A sum of squares for free fermions on a graph of eight sites and twelve bonds

The c are fermion operators, and n = c†c. There are N particles. Enclose the lowest eigenvalue E₀ of
  (a) H = n₁ + n₇ + n₈ − (3c†₁c₂ + 3c†₂c₃ + 3c†₂c₄ − c†₂c₅ − c†₂c₆ + 3c†₃c₅ + 3c†₃c₆ + 3c†₄c₅ + 3c†₄c₆ − c†₅c₆ + 3c†₅c₇ + 3c†₆c₈ + h.c.); N = 5
  (b) H = −n₂ − n₅ − n₆ − (c†₁c₂ + 2c†₂c₃ + 2c†₂c₄ + 2c†₂c₅ + 2c†₂c₆ + 2c†₃c₅ + 2c†₃c₆ + 2c†₄c₅ + 2c†₄c₆ + 2c†₅c₆ + c†₅c₇ + c†₆c₈ + h.c.); N = 5

Bounds are rounded outwards (lower ones down, upper ones up). Unless stated otherwise, percentages come from the rounded numbers as printed.

(a) The aim is to write the energy as a constant plus squares A†A, whose means cannot be negative. H is unchanged by complex conjugation and the site permutations (1 7 8)(2 5 6), (3 4) and (1 7)(2 5). Average the ground state over the group that these generate, and write ≃ between operators that then have equal means. Then H ≃ 3n₁ − 18c†₁c₂ − 36c†₂c₃ + 6c†₂c₅. Take
  A₁ = 3c₂ − 3c₃ − 4c₄ + 3c₅ + 6c₆ − 4c₈
    A₁†A₁ = 9n₂ + 9n₃ + 16n₄ + 9n₅ + 36n₆ + 16n₈ − (9c†₂c₃ + 12c†₂c₄ − 9c†₂c₅ − 18c†₂c₆ + 12c†₂c₈ − 12c†₃c₄ + 9c†₃c₅ + 18c†₃c₆ − 12c†₃c₈ + 12c†₄c₅ + 24c†₄c₆ − 16c†₄c₈ − 18c†₅c₆ + 12c†₅c₈ + 24c†₆c₈ + h.c.) ≃ 16n₁ + 54n₂ + 25n₃ − 48c†₁c₂ + 56c†₁c₃ − 48c†₁c₅ − 168c†₂c₃ + 90c†₂c₅ + 24c†₃c₄
  A₂ = 3c†₂ + 3c†₃ + 4c†₄ + 3c†₅ − 4c†₈
    A₂†A₂ = 59 − 9n₂ − 9n₃ − 16n₄ − 9n₅ − 16n₈ − (9c†₂c₃ + 12c†₂c₄ + 9c†₂c₅ − 12c†₂c₈ + 12c†₃c₄ + 9c†₃c₅ − 12c†₃c₈ + 12c†₄c₅ − 16c†₄c₈ − 12c†₅c₈ + h.c.) ≃ 59 − 16n₁ − 18n₂ − 25n₃ + 56c†₁c₃ + 48c†₁c₅ − 84c†₂c₃ − 18c†₂c₅ − 24c†₃c₄
  A₃ = 2c†₁ + 3c†₂ + 2c†₃
    A₃†A₃ = 17 − 4n₁ − 9n₂ − 4n₃ − (6c†₁c₂ + 4c†₁c₃ + 6c†₂c₃ + h.c.) ≃ 17 − 4n₁ − 9n₂ − 4n₃ − 12c†₁c₂ − 8c†₁c₃ − 12c†₂c₃
  (Σn − 5) ≃ −5 + 3n₁ + 3n₂ + 2n₃, whose mean is 0
Let W = A₁†A₁ + A₂†A₂ + 14A₃†A₃ + 30(Σn − 5), and compare it with the energy term by term:
operator | coefficient in W | in 12H
c†₁c₂ | −48 + 14·(−12) = −216 | −216
c†₂c₃ | −168 − 84 + 14·(−12) = −420 | −432
c†₂c₅ | 90 − 18 = 72 | 72
n₁ | 16 − 16 + 14·(−4) + 30·3 = 34 | 36
n₂ | 54 − 18 + 14·(−9) + 30·3 = 0 | 0
c†₁c₅ | −48 + 48 = 0 | 0
n₃ | 25 − 25 + 14·(−4) + 30·2 = 4 | 0
c†₃c₄ | 24 − 24 = 0 | 0
c†₁c₃ | 56 + 56 + 14·(−8) = 0 | 0
1 | 59 + 14·17 + 30·(−5) = 147 | 0
So 12H ≃ W − 147 + 2n₁ − 4n₃ − 12c†₂c₃. As ⟨W⟩ ≥ 0 and products of n's have means in [0, 1] and the other terms in [−½, ½], E₀ ≥ (−147 − 4 − 6)/12 = −157/12 ≥ −13.0834.

For an upper bound, take the product (unnormalized; a ket lists its sites' occupations, and its own creation operators stand in the order of those sites):
  4|110⟩ + 6|101⟩ + 5|011⟩ on sites 1, 2 and 4, with ⟨c†₁c₂⟩ = 30/77, ⟨c†₂c₄⟩ = 24/77, ⟨n₁⟩ = 52/77
  5|110⟩ + 6|101⟩ + 4|011⟩ on sites 3, 6 and 8, with ⟨c†₃c₆⟩ = 24/77, ⟨c†₆c₈⟩ = 30/77, ⟨n₈⟩ = 52/77
  6|10⟩ + 5|01⟩ on sites 5 and 7, with ⟨c†₅c₇⟩ = 30/61, ⟨n₇⟩ = 25/61
The blocks are created one after another. Between two of them, hopping has mean 0, and densities are independent. This gives −12·(30/77) − 12·(24/77) − 6·(30/61) = −53388/4697 from the hopping and 2·(52/77) + 25/61 = 8269/4697 from the site terms. So ⟨H⟩ ≤ −9.6059.

Hence −13.0834 ≤ E₀ ≤ −9.6059, a gap of 31% of the energy that the trial state gains by hopping (11.366). Numerically (uncertified) E₀ ≈ −12.3940, so the upper bound has 80% of the slack. Of the unrounded lower bound's slack in the ground state, in shares rounded to add up, the squares in turn hold 10%, 18%, 4%, and the leftover terms 68%.

(b) Average as before. Then H ≃ −3n₂ − 6c†₁c₂ − 24c†₂c₃ − 12c†₂c₅. Take
  A₁ = 2c₁ − c₂ − 4c₃ − 4c₄ + 7c₅ + c₆ − 4c₇
    A₁†A₁ = 4n₁ + n₂ + 16n₃ + 16n₄ + 49n₅ + n₆ + 16n₇ − (2c†₁c₂ + 8c†₁c₃ + 8c†₁c₄ − 14c†₁c₅ − 2c†₁c₆ + 8c†₁c₇ − 4c†₂c₃ − 4c†₂c₄ + 7c†₂c₅ + c†₂c₆ − 4c†₂c₇ − 16c†₃c₄ + 28c†₃c₅ + 4c†₃c₆ − 16c†₃c₇ + 28c†₄c₅ + 4c†₄c₆ − 16c†₄c₇ − 7c†₅c₆ + 28c†₅c₇ + 4c†₆c₇ + h.c.) ≃ 20n₁ + 51n₂ + 32n₃ − 60c†₁c₂ + 32c†₁c₃ + 32c†₁c₅ − 16c†₁c₇ − 112c†₂c₃ − 2c†₂c₅ + 32c†₃c₄
  A₂ = 5c†₂ + 4c†₃ + 4c†₄ + 7c†₅ + 5c†₆ + 4c†₇ − 2c†₈
    A₂†A₂ = 151 − 25n₂ − 16n₃ − 16n₄ − 49n₅ − 25n₆ − 16n₇ − 4n₈ − (20c†₂c₃ + 20c†₂c₄ + 35c†₂c₅ + 25c†₂c₆ + 20c†₂c₇ − 10c†₂c₈ + 16c†₃c₄ + 28c†₃c₅ + 20c†₃c₆ + 16c†₃c₇ − 8c†₃c₈ + 28c†₄c₅ + 20c†₄c₆ + 16c†₄c₇ − 8c†₄c₈ + 35c†₅c₆ + 28c†₅c₇ − 14c†₅c₈ + 20c†₆c₇ − 10c†₆c₈ − 8c†₇c₈ + h.c.) ≃ 151 − 20n₁ − 99n₂ − 32n₃ − 36c†₁c₂ − 32c†₁c₃ − 32c†₁c₅ + 16c†₁c₇ − 272c†₂c₃ − 190c†₂c₅ − 32c†₃c₄
Let W = A₁†A₁ + A₂†A₂:
operator | in W | in 16H
c†₁c₂ | −60 − 36 = −96 | −96
c†₂c₃ | −112 − 272 = −384 | −384
c†₂c₅ | −2 − 190 = −192 | −192
n₂ | 51 − 99 = −48 | −48
n₁ | 20 − 20 = 0 | 0
c†₁c₃ | 32 − 32 = 0 | 0
c†₁c₅ | 32 − 32 = 0 | 0
c†₁c₇ | −16 + 16 = 0 | 0
n₃ | 32 − 32 = 0 | 0
c†₃c₄ | 32 − 32 = 0 | 0
1 | 151 | 0
So 16H ≃ W − 151. As ⟨W⟩ ≥ 0, E₀ ≥ −151/16 = −9.4375.

For an upper bound, take the product:
  3|111000⟩ − 3|110100⟩ − 5|101100⟩ − 3|101010⟩ − 3|101001⟩ + 3|100110⟩ + 3|100101⟩ − 3|011100⟩ − 2|011010⟩ − 2|011001⟩ + 2|010110⟩ + 2|010101⟩ on sites 1, 2, 3, 4, 5 and 6, with ⟨c†₁c₂⟩ = 3/8, ⟨c†₂c₃⟩ = ⟨c†₂c₄⟩ = 15/104, ⟨c†₂c₅⟩ = ⟨c†₂c₆⟩ = 9/52, ⟨c†₃c₅⟩ = ⟨c†₃c₆⟩ = ⟨c†₄c₅⟩ = ⟨c†₄c₆⟩ = 21/104, ⟨c†₅c₆⟩ = ⟨n₅⟩ = ⟨n₆⟩ = 1/4, ⟨n₂⟩ = 43/104
  |1⟩ on site 7
  |1⟩ on site 8
This gives −2·(3/8) − 8·(15/104) − 8·(9/52) − 16·(21/104) − 4·(1/4) = −391/52 from the hopping and −43/104 − 2·(1/4) = −95/104 from the site terms. So ⟨H⟩ = −877/104 ≤ −8.4326.

Hence −9.4375 ≤ E₀ ≤ −8.4326, a gap of 13% of the energy that the trial state gains by hopping (7.519). Numerically E₀ ≈ −9.3262, so the upper bound has 89% of the slack. The squares hold 33%, 67%.